Replacing the long-range repulsion in a 12-dot piece of the triangular lattice by a short-range lower bound

The dots, with one orbital each, lie on a triangular grid:

   1
 2   3   4   5   6
   7   8   9  10  11
                12

The 21 nearest-neighbour bonds are 1–2–3–4–5–6, 7–8–9–10–11–12, 1–3, 2–7, 3–7, 3–8, 4–8, 4–9, 5–9, 5–10, 6–10, 6–11 and 10–12. The Hamiltonian is H = −t Σ hᵢⱼ + U Σ nᵢ↑nᵢ↓ + Σ Vᵢⱼnᵢnⱼ, where hᵢⱼ = Σσ (c†ᵢσ cⱼσ + h.c.) hops along a bond. Here t = 1 and U = 20, so energies are in units of t. The last sum has each pair of dots once. At r spacings apart, Vᵢⱼ is 4/r rounded to 0.01.

E₀ is the lowest energy of this finite extended Hubbard model with four electrons. How much of the repulsion can a short-range model keep, while staying below it as an operator?

Bounds are rounded outwards (lower ones down, upper ones up), and the uniform repulsion W is rounded down. Errors come from the printed numbers.

Up to one-body terms the repulsion is ½Σᵢⱼ Vᵢⱼnᵢnⱼ, with Vᵢᵢ = U. Its rows for inequivalent dots are:
dot 1: 20.00, 4.00, 4.00, 2.31, 1.51, 1.11, 2.31, 2.00, 1.51, 1.15, 0.92, 0.92
dot 2: 4.00, 20.00, 4.00, 2.00, 1.33, 1.00, 4.00, 2.31, 1.51, 1.11, 0.87, 0.92
dot 3: 4.00, 4.00, 20.00, 4.00, 2.00, 1.33, 4.00, 4.00, 2.31, 1.51, 1.11, 1.15
dot 4: 2.31, 2.00, 4.00, 20.00, 4.00, 2.00, 2.31, 4.00, 4.00, 2.31, 1.51, 1.51
dot 5: 1.51, 1.33, 2.00, 4.00, 20.00, 4.00, 1.51, 2.31, 4.00, 4.00, 2.31, 2.00
dot 6: 1.11, 1.00, 1.33, 2.00, 4.00, 20.00, 1.11, 1.51, 2.31, 4.00, 4.00, 2.31

Put xᵢ = nᵢ − ρᵢ, with ρ = (0.42, 0.42, 0.33, 0.18, 0.29, 0.36, 0.36, 0.29, 0.18, 0.33, 0.42, 0.42) rounded from the symmetry-averaged density of H's numerical ground state, so that Σxᵢ = 0; all eigenvalues below are on such neutral vectors. If V − W is positive semidefinite on them, dropping ½x·(V − W)x can only lower the energy. This is Onsager's argument, and it leaves the repulsion W and a one-body potential. The simpler model's ground state, tried in the full H, also gives an upper bound. A uniform on-site W can be as large as V's least eigenvalue, 14.498, whose charge pattern is (0.11, 0.12, −0.48, 0.44, −0.23, −0.02, 0.02, 0.23, −0.44, 0.48, −0.12, −0.11). With W = 14.49, the dropped term's mean in H's numerical ground state is spread over V's eigenvectors as follows.

eigenvalue v | ⟨x²⟩ along it | ½(v − 14.49)⟨x²⟩
14.498 | 0.2499 | 0.001
14.543 | 0.2969 | 0.008
15.004 | 0.3855 | 0.099
15.266 | 0.3013 | 0.117
15.474 | 0.3234 | 0.159
16.045 | 0.2721 | 0.212
16.910 | 0.2184 | 0.264
17.738 | 0.2338 | 0.380
18.924 | 0.1915 | 0.425
21.400 | 0.1296 | 0.448
27.899 | 0.0395 | 0.265

A small semidefinite program then chooses, for each of three ranges, a W that is positive semidefinite on neutral vectors and makes that mean nearly least, and V − W ⪰ 0 is checked exactly after rounding. The table has one entry of each symmetry class where some W isn't 0.

dot or pair | V | W on-site | W up to one bond | W up to two bonds
1 | 20.00 | 15.59 | 17.59 | 18.98
2 | 20.00 | 15.02 | 17.62 | 19.08
3 | 20.00 | 14.50 | 16.87 | 18.47
4 | 20.00 | 14.20 | 16.47 | 17.81
5 | 20.00 | 14.43 | 16.64 | 17.90
6 | 20.00 | 14.41 | 17.20 | 18.76
1–2 | 4.00 | 0 | 1.82 | 3.11
1–3 | 4.00 | 0 | 1.47 | 2.82
2–3 | 4.00 | 0 | 1.46 | 2.89
2–7 | 4.00 | 0 | 1.51 | 2.98
3–4 | 4.00 | 0 | 1.17 | 2.17
3–7 | 4.00 | 0 | 1.17 | 2.71
3–8 | 4.00 | 0 | 1.11 | 2.28
4–5 | 4.00 | 0 | 1.11 | 1.90
4–8 | 4.00 | 0 | 1.21 | 1.97
4–9 | 4.00 | 0 | 1.10 | 1.85
5–6 | 4.00 | 0 | 1.32 | 2.38
1–4 | 2.31 | 0 | 0 | 0.75
1–7 | 2.31 | 0 | 0 | 1.31
1–8 | 2.00 | 0 | 0 | 0.60
2–4 | 2.00 | 0 | 0 | 0.52
2–8 | 2.31 | 0 | 0 | 0.91
3–5 | 2.00 | 0 | 0 | 0.25
3–9 | 2.31 | 0 | 0 | 0.49
4–6 | 2.00 | 0 | 0 | 0.31
4–7 | 2.31 | 0 | 0 | 0.67
5–8 | 2.31 | 0 | 0 | 0.37

Each interacting model's energy is certified by Cholesky factorization in every spin sector, in about 2.3 s. The best determinant found, which breaks spin symmetry with |n↑ − n↓| up to 0.54, gives 2.522, which is 1.455 above the last row's upper bound. Errors are measured from that bound, as shares of this correlation energy.

W | largest eigenvalue of V − W | dropped term's mean in H's state | Σ⟨nᵢ↑nᵢ↓⟩ in the simpler model | E₀ ≥ | E₀ ≤ | lower bound's error
none (Hartree) | 27.90 | 21.517 | 0.45 | −24.297 | 11.162 | 1743%
uniform on-site | 13.41 | 2.378 | 0.04 | −1.535 | 1.371 | 179%
on-site | 13.11 | 2.047 | 0.04 | −1.231 | 1.416 | 158%
up to one bond | 6.48 | 0.510 | 0.03 | 0.530 | 1.097 | 37%
up to two bonds | 0.41 | 0.104 | 0.03 | 0.961 | 1.068 | 7.3%
all of V | 0.00 | 0.000 | 0.03 | 1.066 | 1.067 | –

Cutting V off in the fluctuations x, while keeping the one-body potential, isn't safe. Taking U alone or U and the bonds' Vᵢⱼ as W leaves least eigenvalues of −5.50 and −6.27 in V − W, and gives energies of about 5.767 and 1.207, both above E₀.